Onsager's lower bound for Rg³⁸⁺

The roentgenium ion Rg³⁸⁺ has 73 electrons and a fixed nucleus, with H = Σᵢ(−½∇ᵢ² − 111/rᵢ) + W (continuum, nonrelativistic, atomic units), where W sums 1/rᵢⱼ over 2628 pairs. Bound its lowest energy E by replacing W with a one-electron potential.

Bounds are rounded outwards (lower ones down, upper ones up). Gaps and percentages come from the printed numbers.

The Hartree–Fock determinant [Xe] 4f¹⁴ 5d⁵ ⁶S gives E ≤ −39386. Its repulsion, 11100, is a spherical Hartree energy of 11635 less X = 535 for exchange and self-interaction. Dropping W leaves hydrogenic shells with 2, 8, 18, 32 and 13 electrons, so E ≥ −111²(2/2 + 8/8 + 18/18 + 32/32 + 13/50) ≥ −52488.

Smear each electron into a unit cloud ∝ exp(−|x − xᵢ|²/s²). By Newton's theorem two clouds repel by at most 1/rᵢⱼ, and the 73 clouds minus any screening charge σ have positive Coulomb energy, a square that we drop. If σ is a sum of Gaussians with charges q and radii a,

W ≥ Σᵢu(rᵢ) − D,  u(r) = Σq erf(r/√(a² + s²))/r − 1/(√(2π)s),  D = ΣΣqq′/√(π(a² + a′²)).

The electrons are now independent, so E is at least the sum of the 73 lowest levels of −½∇² − 111/r + u, less D. One Gaussian, with q = 62, a = 0.15 and s = 0.04, makes u = 62 erf(r/√0.0241)/r − 1/(0.04√(2π)) and D = 62²/(0.15√(2π)) ≤ 10223.57. Sturm counts bound the levels from below, per electron: 1s² −5721.35, 2s² −1119.58, 2p⁶ −1114.01, 3s² −330.14, 3p⁶ −321.09, 3d¹⁰ −301.38, 4s² −139.00, 4p⁶ −132.87, 4d¹⁰ −119.59, 4f¹⁴ −96.39, 5s² −82.29, 5p⁶ −79.42, 5d⁵ −73.55, so E ≥ −30595.97 − 10223.57 ≥ −40820.

Mean radii run from 0.014 to 0.54, so let each electron take, at each r, the allowed s that makes u largest. Each row refits the parameters (the first four rows start from the later ones), and its gap is measured from −39386.

Gaussians in σ | total charge | allowed widths | E ≥ | gap | gap/X | seconds
1 | 62 | 0.04 | −40820 | 1434 | 2.68 | 0.6
4 | 73.1 | 0.033 | −40363 | 977 | 1.83 | 0.5
4 | 73.2 | 0.02, 0.061 | −40061 | 675 | 1.26 | 0.7
5 | 73.04 | 0.015, 0.035, 0.08 | −39984 | 598 | 1.12 | 1
1 | 60.5 | all | −40569 | 1183 | 2.21 | 0.3
2 | 69.8 | all | −39966 | 580 | 1.08 | 0.5
3 | 71.7 | all | −39913 | 527 | 0.985 | 1
4 | 72.9 | all | −39904 | 518 | 0.968 | 2
5 | 73 | all | −39902 | 516 | 0.964 | 2

Of the first row's gap, more Gaussians alone remove 32%, free widths alone 18%, and both 64%.

With the single width 0.033, (q, a) = (5.2, 0.04), (13.3, 0.078), (32.8, 0.19), (21.8, 0.41) gives D ≤ 11053.80 and, per electron, the lower bounds 1s² −5636.14, 2s² −1070.49, 2p⁶ −1055.83, 3s² −323.77, 3p⁶ −312.25, 3d¹⁰ −286.43, 4s² −128.08, 4p⁶ −121.93, 4d¹⁰ −109.17, 4f¹⁴ −90.56, 5s² −68.35, 5p⁶ −65.46, 5d⁵ −59.77, so E ≥ −29309.17 − 11053.80 ≥ −40363.

The last row's (q, a) = (1.4, 0.012), (5, 0.033), (13.9, 0.081), (33.4, 0.2), (19.3, 0.43) gives D ≤ 11449.21 (the unrounded sum of self-energies near 65.2, 302, 952, 2225, 346 and cross terms near 225, 268, 263, 70.9, 897, 930, 252, 2428, 692, 1534). At a few radii, with one term for each Gaussian and the smeared electron's self-energy last, adding the terms as rounded:

r | best s | u(r) | screened charge 111 − ru
0.01 | 0.0096 | 90 + 160 + 191 + 188 + 51 − 42 = 638 | 104.6
0.02 | 0.012 | 63 + 145 + 188 + 187 + 51 − 33 = 601 | 99.0
0.05 | 0.021 | 27.9 + 92.9 + 167.3 + 183.6 + 50.4 − 19.0 = 503.1 | 85.8
0.1 | 0.033 | 14.0 + 49.9 + 124.3 + 171.9 + 49.6 − 12.1 = 397.6 | 71.2
0.2 | 0.057 | 7.0 + 25.0 + 69.2 + 138.0 + 46.9 − 7.0 = 279.1 | 55.2
0.5 | 0.15 | 2.80 + 10.00 + 27.80 + 66.49 + 33.95 − 2.66 = 138.38 | 41.8
1 | 0.37 | 1.40 + 5.00 + 13.90 + 33.37 + 19.06 − 1.08 = 71.65 | 39.4

Its lowest levels, beside those of the bare nucleus:

subshell | electrons | −111²/2n² | level ≥ | running sum
1s | 2 | −6161 | −5536.58 | −11073.16
2s | 2 | −1540 | −1043.80 | −13160.76
2p | 6 | −1540 | −1019.68 | −19278.84
3s | 2 | −685 | −317.17 | −19913.18
3p | 6 | −685 | −304.46 | −21739.94
3d | 10 | −685 | −280.12 | −24541.14
4s | 2 | −385 | −122.18 | −24785.50
4p | 6 | −385 | −115.81 | −25480.36
4d | 10 | −385 | −103.68 | −26517.16
4f | 14 | −385 | −86.68 | −27730.68
5s | 2 | −246 | −60.20 | −27851.08
5p | 6 | −246 | −57.19 | −28194.22
5d | 5 | −246 | −51.60 | −28452.22

So E ≥ −28452.22 − 11449.21 ≥ −39902, and the gap of 516 is 1.3% of the upper bound's size and 4.6% of the repulsion. Deleting each Gaussian in turn, without refitting, costs 61, 354, 1202, 2568 and 361.

Evaluating each step in the determinant splits the gap (uncertified):

source | first row | last row
smearing | 612 | 225
square: clouds about their mean | 384 | 287
square: that mean minus σ | 377 | 1
the rest: orbital relaxation, mesh and rounding | 61 | 3

The hole energy, u minus the potential of σ, stands in for exchange. Per electron:

orbital | ⟨r⟩ | s there | exchange | hole energy | ratio
1s | 0.014 | 0.011 | −39.3 | −60.2 | 1.5
2s | 0.057 | 0.023 | −16.7 | −28.9 | 1.7
2p | 0.048 | 0.020 | −16.7 | −32.0 | 1.9
3s | 0.14 | 0.043 | −8.83 | −15.9 | 1.8
3p | 0.13 | 0.041 | −8.71 | −16.8 | 1.9
3d | 0.11 | 0.036 | −8.58 | −17.8 | 2.1
4s | 0.28 | 0.077 | −4.88 | −8.90 | 1.8
4p | 0.28 | 0.077 | −4.73 | −9.11 | 1.9
4d | 0.27 | 0.074 | −4.47 | −9.29 | 2.1
4f | 0.25 | 0.069 | −4.11 | −9.46 | 2.3
5s | 0.52 | 0.16 | −2.25 | −4.60 | 2.0
5p | 0.53 | 0.16 | −2.04 | −4.58 | 2.2
5d | 0.54 | 0.17 | −1.96 | −4.49 | 2.3

Summed over the determinant's electrons, hole energies overshoot exchange by 42, 116, 155, 157 and 33 in shells n = 1, 2, 3, 4 and 5. The gap is 10 times the 5d orbital's binding energy, 50.3, far too coarse for ionization energies.